Ground-state phase diagram of the hard-core lattice gas on the body-centred tetragonal lattice

The infinite body-centred tetragonal lattice consists of the integer points (x, y, z) with all three coordinates even or all odd, with metric R² = x² + y² + 3z². Each site has an occupation n = 0 or 1, and H = Σ V nᵢnⱼ − Σ μ nᵢ, counting each pair once, with couplings labelled by symmetry class. No two particles may form a pair of class 1, 2, 3 or 4.

class | R² | example | pairs per site
1 | 4 | (0,0,0) to (2,0,0) | 2
2 | 5 | (0,0,0) to (1,1,1) | 4
3 | 8 | (0,0,0) to (2,2,0) | 2
4 | 12 | (0,0,0) to (0,0,2) | 1
5 | 13 | (0,0,0) to (3,1,1) | 8
6′ | 16 | (0,0,0) to (4,0,0), Δz = 0 | 2

Bound the ground-state energy per site, E₀, for all real V₅, V₆′ and μ.

With spatial averages θ = ⟨n⟩ and P = ⟨nᵢnⱼ⟩, the energy per site is E = −μθ + 8V₅P₅ + 2V₆′P₆′. An inequality that holds in every state of a small cluster can be averaged over all the cluster's symmetry images. That makes it a linear constraint on these moments in any configuration, periodic or not. Below, a, b, c, … are the values on a cluster's sites, in order, and brackets give the classes of their pairs.

On the tetrahedron a (0,0,0), b (4,0,0), c (1,−1,1), d (1,1,1) [ac, ad, cd excluded; bc, bd in class 5; ab in 6′], the integer N = a−b+c+d has ⟨N⟩ = 2θ and ⟨N²⟩ = 4θ − 4P₅ − 2P₆′, so N(N−1) ≥ 0 gives L₁ = θ − 2P₅ − P₆′ ≥ 0.
On the 9-site cluster a (0,−2,0), b (−2,0,0), c (0,0,0), d (2,0,0), e (0,2,0), f (−1,−1,1), g (1,−1,1), k (−1,1,1), l (1,1,1) [ab, ac, ad, af, ag, bc, be, bf, bk, cd, ce, cf, cg, ck, cl, de, dg, dl, ek, el, fg, fk, fl, gk, gl, kl excluded; ak, al, bg, bl, df, dk, ef, eg in 5; ae, bd in 6′], N = a+b+c+d+e+f+g+k+l has ⟨N⟩ = 9θ and ⟨N²⟩ = 9θ + 16P₅ + 4P₆′, so (N−1)(N−2) ≥ 0 gives L₂ = 1 − 9θ + 8P₅ + 2P₆′ ≥ 0.
On a (0,−2,0), b (2,−2,0), c (0,0,0), d (2,0,0), e (0,2,0), f (2,2,0), g (−1,−1,1), k (1,−1,1), l (3,−1,1), m (−1,1,1), o (1,1,1), p (3,1,1), add these lines, whose means follow the arrows:
  −(a + b + e + f + g + l + m + p) − 2(c + d + k + o) → −16θ
  al + am + ao + bg + bo + bp + cl + cp + dg + dm + eg + ek + ep + fk + fl + fm → 16P₅
Over 59 allowed states the least sum is −2, so L₃ = 1 − 8θ + 8P₅ ≥ 0.
On a (1,1,−1), b (0,−2,0), c (2,−2,0), d (−2,0,0), e (0,0,0), f (2,0,0), g (4,0,0), k (−2,2,0), l (0,2,0), m (2,2,0), o (4,2,0), p (0,4,0), r (2,4,0), s (1,1,1), add:
  2(a + s) + b + c + d + g + k + o + p + r → 12θ
  −2(ab + ac + ad + ag + ak + ao + ap + ar + bs + cs + ds + gs + ks + os + ps + rs) → −32P₅
  −(bl + cm + df + eg + ep + fr + km + lo) → −8P₆′
  bg + bk + cd + co + dp + gr + kr + op − (bm + cl + dm + eo + er + fk + fp + gl) → 0, in a further class 7, with R² = 20
Over 173 allowed states the least sum is 0, so L₄ = 3θ − 8P₅ − 2P₆′ ≥ 0.
On a (−2,0,0), b (0,0,0), c (2,0,0), d (−2,2,0), e (0,2,0), f (2,2,0), g (−1,−1,1), k (1,−1,1), l (−1,1,1), m (1,1,1), o (3,1,1), p (−1,3,1), r (1,3,1), s (−2,0,2), t (0,0,2), u (2,0,2), v (−2,2,2), w (0,2,2), β (2,2,2), add:
  −(a + b + c + d + e + f + s + t + u + v + w + β) − 2(k + l + m + r) → −20θ
  ak + am + ap + bp + br + cg + cl + cr + dg + dm + dr + eg + ek + fk + fl + fp + gu + gv + gw + ks + kw + kβ + lu + lβ + ms + mv + ps + pt + pβ + rt + ru + rv → 32P₅
  2(gp + kr) + ac + df + su + vβ → 8P₆′
  af + cd + sβ + uv − 2(go + op) → 0, in class 7
  ar + dk + kv + rs − (cp + fg + gβ + pu) → 0, in a further class 8, with R² = 21
Over 302 allowed states the least sum is −2, so L₅ = 1 − 10θ + 16P₅ + 4P₆′ ≥ 0.

These, with the obvious P₅ ≥ 0 and P₆′ ≥ 0, enclose a polytope with 7 vertices. As E is linear, its least value at a vertex bounds E₀ from below.

vertex | k with Lₖ = 0 | θ | P₅ | P₆′ | E
I | 1, 4 | 0 | 0 | 0 | 0
II | 2, 4 | 1/6 | 1/16 | 0 | (3V₅ − μ)/6
III | 1, 2, 3, 4 | 1/6 | 1/24 | 1/12 | (2V₅ + V₆′ − μ)/6
IV | 2, 5 | 1/8 | 1/64 | 0 | (V₅ − μ)/8
V | 1, 3 | 1/8 | 0 | 1/8 | (2V₆′ − μ)/8
VI | 2, 3, 5 | 1/8 | 0 | 1/16 | (V₆′ − μ)/8
VII | 5 | 1/10 | 0 | 0 | −μ/10

Periodic structures realize these:
I: the empty lattice.
II: particles only where x − 4y + z ≡ 0 mod 12 (6-site cell, space group P-1).
III: particles only where 3x + 2y + 3z ≡ 0 mod 12 (6-site cell, space group C2/m).
IV: particles only where 3x − 2y + 3z ≡ 0 mod 16 (8-site cell, space group P-1).
V: particles only at (0,0,0), with periods (4,0,0), (0,4,0), (2,2,2) (8-site cell, space group I4/mmm).
VI: particles only where 2x + y + 2z ≡ 0 mod 8 (8-site cell, space group Fmmm).
VII: particles only where 3x − 4y + 3z ≡ 0 mod 20 (10-site cell, space group P-1).

As all 7 are realized, the bound is always exact. A realized vertex is a ground state wherever no adjacent vertex (in brackets) is lower:
I: 3V₅ ≥ μ (II), 2V₅ + V₆′ ≥ μ (III), 2V₆′ ≥ μ (V), μ ≤ 0 (VII).
II: μ ≥ 3V₅ (I), V₆′ ≥ V₅ (III), μ ≥ 9V₅ (IV).
III: μ ≥ 2V₅ + V₆′ (I), V₅ ≥ V₆′ (II), 2V₆′ + μ ≥ 8V₅ (V), μ ≥ 8V₅ + V₆′ (VI).
IV: 9V₅ ≥ μ (II), V₆′ ≥ V₅ (VI), μ ≥ 5V₅ (VII).
V: μ ≥ 2V₆′ (I), 8V₅ ≥ 2V₆′ + μ (III), V₆′ ≤ 0 (VI).
VI: 8V₅ + V₆′ ≥ μ (III), V₅ ≥ V₆′ (IV), V₆′ ≥ 0 (V), μ ≥ 5V₆′ (VII).
VII: μ ≥ 0 (I), 5V₅ ≥ μ (IV), 5V₆′ ≥ μ (VI).

The last table starts from the box in which each moment has its own range, and admits the Lₖ by cluster size. It counts the region's vertices and those that a structure realizes. The searches whose results were kept took 1 s, with candidate clusters and inequalities already listed.

inequalities | vertices | realized | relative volume
none | 8 | 1 | 5070
up to 4 sites | 4 | 1 | 423
up to 9 sites | 4 | 1 | 1.34
up to 12 sites | 6 | 4 | 1.30
up to 14 sites | 6 | 5 | 1.01
up to 19 sites | 7 | 7 | 1.00